A Landau-level droplet of seven spin-polarized fermions at L = 29 with V₁ repulsion: bounds from smaller clusters

Seven spin-polarized fermions in the plane are restricted to one Landau level, with orbitals of angular momentum 0, 1, 2, … and total angular momentum L = 29, which leaves 21 states. A pair of relative angular momentum m (odd) has the energy V_m = 1 at m = 1 and 0 beyond. Bound the least interaction energy E.

Bounds are rounded outwards (lower ones down, upper ones up), the certificate's constant down, and the first term of each S(x) up. Gaps come from the printed numbers.

The energy is Σ V_m n_m, where n_m ≥ 0 is the mean number of pairs with that m, so conditions on the n_m bound it from below. The m of the 21 pairs sum to 7/2 times the part of L that isn't in the centre of mass, so Σ m n_m ≤ 7·29/2 = 101.5, a mean m ≤ 29/6. That allows n₃ = 21, so it gives only E ≥ 0.

The guiding-centre structure factor at wave number √x is a mean square. Averaged over directions, that says S(x) = 3.5 exp(x/2) + Σ n_m L_m(x) ≥ 0, with Laguerre's L_m. With the first term rounded up, that optimum has S(1) ≈ 5.78 + 21·(−0.667) ≈ −8.2. Imposing it at 19 points up to x = 5 gives 2.48, at n₁ ≈ 2.48, n₃ ≈ 12.37, n₉ ≈ 2.87 and n₁₁ ≈ 3.28 (rounded afterwards). The rounded certificate is V_m ≥ 0.9841 − 0.1217 m + 0.6877 L_m(0.8) + 0.3866 L_m(1) for m = 1, 3, …, 29, so E ≥ 21·0.9841 − 0.1217·101.5 − 0.6877·5.23 − 0.3866·5.78 ≥ 2.48.

Clusters give another bound. Let e_k(M) be the least energy of k particles with angular momentum M. Any k of the seven have the same energy per pair as the whole, and a mean internal M ≤ 29(k − 1)/6, so the lower convex hull of e_k over all M ≤ 29 bounds that energy. Only M near the mean are listed, but the hull also takes in the others, bounded by diagonalization or by the hull for k − 1.
k = 3, mean M ≤ 29/3: the bound on e₃(9) is already 0, so there is no gain.
k = 4, mean M ≤ 29/2: for M = 10 to 19, e₄ ≥ 1.5335, 1.5335, 1.2918, 1.2918, 0.4567, 0.4567, 0.4567, 0.4567, 0, 0. The hull rests on M = 14 and 18, so E ≥ (21/6)·[(7/8)·0.4567 + (1/8)·0] ≥ 1.39.
k = 5, mean M ≤ 58/3: for M = 15 to 24, e₅ ≥ 2.7816, 2.7816, 2.5569, 1.9021, 1.9021, 1.3352, 1.3352, 0.9918, 0.9918, 0.9918. The hull rests on M = 18 and 20, so E ≥ (21/10)·[(1/3)·1.9021 + (2/3)·1.3352] ≥ 3.20.
k = 6, mean M ≤ 145/6: for M = 20 to 29, e₆ ≥ 4.5572, 4.2036, 4.2036, 3.8853, 3.4697, 2.7586, 2.7586, 2.4902, 2.4902, 2.1856. The hull rests on M = 20 and 25, so E ≥ (21/15)·[(1/6)·4.5572 + (5/6)·2.7586] ≥ 4.28.

From above, the best single configuration, in the orbitals 1, 2, 3, 4, 5, 6, 8, has n₁, n₃, …, n₁₅ ≈ 5.90, 4.35, 4.07, 3.15, 2.02, 1.10, 0.42, 0 and, from all its unrounded n_m, E ≤ 5.91. Diagonalization gives 5.73, 4.49, 4.07, 3.16, 1.96, 1.09, 0.43, 0.05 and E ≤ 5.74, with one unit of L in the centre of mass.
bound | largest matrix | E ≥ | gap/5.74 | time
pairs | 1 | 0.00 | 100% | –
pairs and S(x) | 1 | 2.48 | 57% | 10 ms
k = 3 | 16 | 0.00 | 100% | 8 ms
k = 4 | 39 | 1.39 | 76% | 9 ms
k = 5 | 119 | 3.20 | 44% | 20 ms
k = 6 | 90 | 4.28 | 25% | 20 ms

For L = 26 to 31, the best of these methods, rerun at each L, put E in [5.54, 6.35], [5.12, 5.91], [4.70, 5.74], [4.28, 5.74], [3.86, 5.32], [3.57, 4.70].